A two-dimensional donor in a lens-shaped cavity and an electric field

Hard parabolas keep an electron to r + z < 4 and r − z < 8, with H = −½∇² − 1/r − 0.05z, in effective atomic units. Enclose E, the lowest level that is odd in y, in the continuum (y, z) plane.

Bounds are rounded outwards (lower ones down, upper ones up), as are the least and greatest ratios before they are added. Gaps come from the printed numbers.

The cavity runs from z = −4 to 2, so the free atom gives E ≥ −2/9 − 0.1.

With ξ = r + z, η = r − z and ψ = y f(ξ)g(η), r(H − ε)ψ/ψ = α(ξ) + β(η) − 1, where
  αf = −ξf″ − 1.5f′ + (−0.0125ξ² − ½εξ)f,
  βg = −ηg″ − 1.5g′ + (0.0125η² − ½εη)g.
For positive f and g that vanish at the wall, min α + min β ≥ 1 proves E ≥ ε, and max α + max β ≤ 1 proves E ≤ ε, since (H − ε)ψ/ψ then has one sign (Barta). Put ξ = 4t in f and η = 8t in g, with derivatives in t from now on. When a quotient's numerator and denominator are expanded in t^j(1 − t)^(n − j), it is a weighted mean of the ratios of their coefficients.

At ε = −0.02:
  αf = −0.25t f″ − 0.375f′ + (0.04t − 0.2t²)f, and a finite α needs f″(1) = −(3/2)f′(1),
  f = (1 − t)(23 − 14t + 4t² − t³) = 23 − 37t + 18t² − 5t³ + t⁴,
  α = (13.875 − 7.705t − 0.66t² + 2.96t³ − 0.84t⁴ + 0.2t⁵)/(23 − 14t + 4t² − t³),
  with ratios 13.875/23 ≈ 0.6033, 61.67/101 ≈ 0.6106, 107.27/178 ≈ 0.6026, 93.5/157 ≈ 0.5955, 41.655/69 ≈ 0.6037, 7.83/12 ≈ 0.6525.
  βg = −0.125t g″ − 0.1875g′ + (0.08t + 0.8t²)g, and a finite β needs g″(1) = −(3/2)g′(1),
  g = (1 − t)(26 − 31t + 11t² + 7t³ − 7t⁴ + 2t⁵) = 26 − 57t + 42t² − 4t³ − 14t⁴ + 9t⁵ − 2t⁶,
  β = (10.6875 − 13.4825t + 8.0075t² − 2.7325t³ − 0.39t⁴ + 5.04t⁵ − 5.44t⁶ + 1.6t⁷)/(26 − 31t + 11t² + 7t³ − 7t⁴ + 2t⁵),
  with ratios 10.6875/26 ≈ 0.4111, 61.33/151 ≈ 0.4062, 151.55/371 ≈ 0.4085, 209.13/507 ≈ 0.4125, 173.1675/421 ≈ 0.4113, 89.75/214 ≈ 0.4194, 26.495/62 ≈ 0.4273, 3.29/8 ≈ 0.4113.
Since 0.595 + 0.406 > 1, E ≥ −0.02.

At ε = 0.03:
  αf = −0.25t f″ − 0.375f′ − (0.06t + 0.2t²)f,
  f = (1 − t)(15 − 8t + t²) = 15 − 23t + 9t² − t³,
  α = (8.625 − 3.525t − 2.52t² + 1.54t³ − 0.2t⁴)/(15 − 8t + t²),
  with ratios 8.625/15 ≈ 0.5750, 30.975/52 ≈ 0.5957, 38.655/67 ≈ 0.5769, 20.425/38 ≈ 0.5375, 3.92/8 ≈ 0.4900.
  βg = −0.125t g″ − 0.1875g′ − (0.12t − 0.8t²)g,
  g = (1 − t)(12 − 13t + 5t²) = 12 − 25t + 18t² − 5t³,
  β = (4.6875 − 8.0025t + 11.16t² − 11t³ + 4t⁴)/(12 − 13t + 5t²),
  with ratios 4.6875/12 ≈ 0.3906, 10.7475/35 ≈ 0.3071, 15.2775/38 ≈ 0.4020, 6.0625/19 ≈ 0.3191, 0.845/4 ≈ 0.2113.
Since 0.596 + 0.403 < 1, E ≤ 0.03.

Polynomials fitted to flatten α and β do better, and are checked exactly. Numerical solutions guide the fits and each ε. The ranges are taken at ε ≈ E, and gaps are relative to the free level's binding 2/9. Degree 2 gave no enclosure.
degree | range of α | range of β | lower | upper | relative gap | seconds
3 | 0.041 | 0.067 | −0.11 | 0.03 | 0.63 | 0.2
4 | 0.010 | 0.018 | −0.018 | 0.004 | 0.099 | 0.2
6 | 3.9e-5 | 8.3e-4 | −0.01057 | −0.00999 | 0.0026 | 0.1
8 | 2.0e-7 | 2.6e-5 | −0.010311 | −0.010293 | 8.1e-5 | 0.1
11 | 3.2e-11 | 2.8e-8 | −0.010301699 | −0.010301680 | 8.6e-8 | 0.2
α and β approach the separation constants 0.5996 and 0.4004 (uncertified).

Varying the coefficient of z:
coefficient of z | lower | upper
0.05 | −0.08644 | −0.08643
0 | −0.04481 | −0.04480
−0.05 | −0.01031 | −0.01030
−0.1 | 0.01773 | 0.01774
E is concave in that coefficient, so at −0.05 the chords give −0.70 ≤ ⟨z⟩ ≤ −0.56.